Two fermions and an impurity in a one-dimensional trap

Two identical fermions A of mass 6 and an atom B of mass 1 move on a continuous line, each in a harmonic trap with ħ = ω = 1. Pairs repel by gδ(x − x′), with g(AB) = 5. E is the second level of even parity of the internal motion, without the centre of mass's ½.

Bounds are rounded outwards (lower ones down, upper ones up). Gaps come from the printed numbers.

In mass-scaled coordinates this is a plane oscillator, where a pair of reduced mass μ makes a δ line of strength γ = g√μ: 5√(6/7) = 4.6291 for AB. Each ordering fills a wedge of angle φ, with cos²φ = 3 × (6/7)/6² = 1/14 (74.50°) for AAB and cos²φ = (6/7) × (6/7)/1² = 36/49 (31.00°) for ABA. Free levels are 3, 5, 5, 7, 7, 7, 9, 9, …, and hard cores on all three pairs give 3 + 180°/74.50° in AAB, so 5 ≤ E ≤ 5.417.

In the free states with (3, 1) and (1, 3) quanta along and across AA, √π V = 2 × 4.6291 × [[0.2333, −0.1220], [−0.1220, 0.3755]] ≈ [[2.160, −1.130], [−1.130, 3.476]], with eigenvalues 1.510 and 4.126, so first order estimates 5 + 1.510/√π = 5.852, beyond even the hard-core value.

Weinstein weakens each line by letting it act on only n Hermite modes. With G their free resolvent, each negative eigenvalue of 1/γ + G(ε) is a level lifted above ε. One mode for each line lifts this level by less than 0.01.

Rayleigh–Ritz with polynomials in each wedge's polar coordinates gives upper bounds. Gaps are relative to the shift from 5, about 0.285.
n | trial functions | lower | upper | gap | time
1 | hard cores | 5.00 | 5.42 | 147% | 40 ms
2 | hard cores | 5.12 | 5.42 | 105% | 60 ms
4 | 36 | 5.28401 | 5.28494 | 0.33% | 80 ms
8 | 78 | 5.284677 | 5.284720 | 0.015% | 0.12 s
16 | 170 | 5.2847149 | 5.2847185 | 0.0013% | 0.25 s
32 | 272 | 5.28471807 | 5.28471844 | 0.00013% | 0.75 s
So 5.28471807 ≤ E ≤ 5.28471844.

The same methods enclose the other low levels of this symmetry.
level | free | bounds (lower at n = 8) | all cores hard
lowest | 3 | [3.301957, 3.301967] | 1 + 180°/74.50° ≈ 3.416 in AAB
third | 5 | [5.658307, 5.658308] | 1 + 360°/74.50° ≈ 5.832 in AAB
fourth | 7 | [7.27121, 7.27133] | 5 + 180°/74.50° ≈ 7.416 in AAB
fifth | 7 | [7.638059, 7.638062] | 3 + 360°/74.50° ≈ 7.832 in AAB
sixth | 7 | [8.003534, 8.003600] | 1 + 540°/74.50° ≈ 8.248 in AAB

Scaling all couplings:
g(AB) | lower at n = 16 | upper
0.5 | 5.0716527 | 5.0716528
2.5 | 5.2150914 | 5.2150926
10 | 5.3386495 | 5.3386578
50 | 5.398059 | 5.398077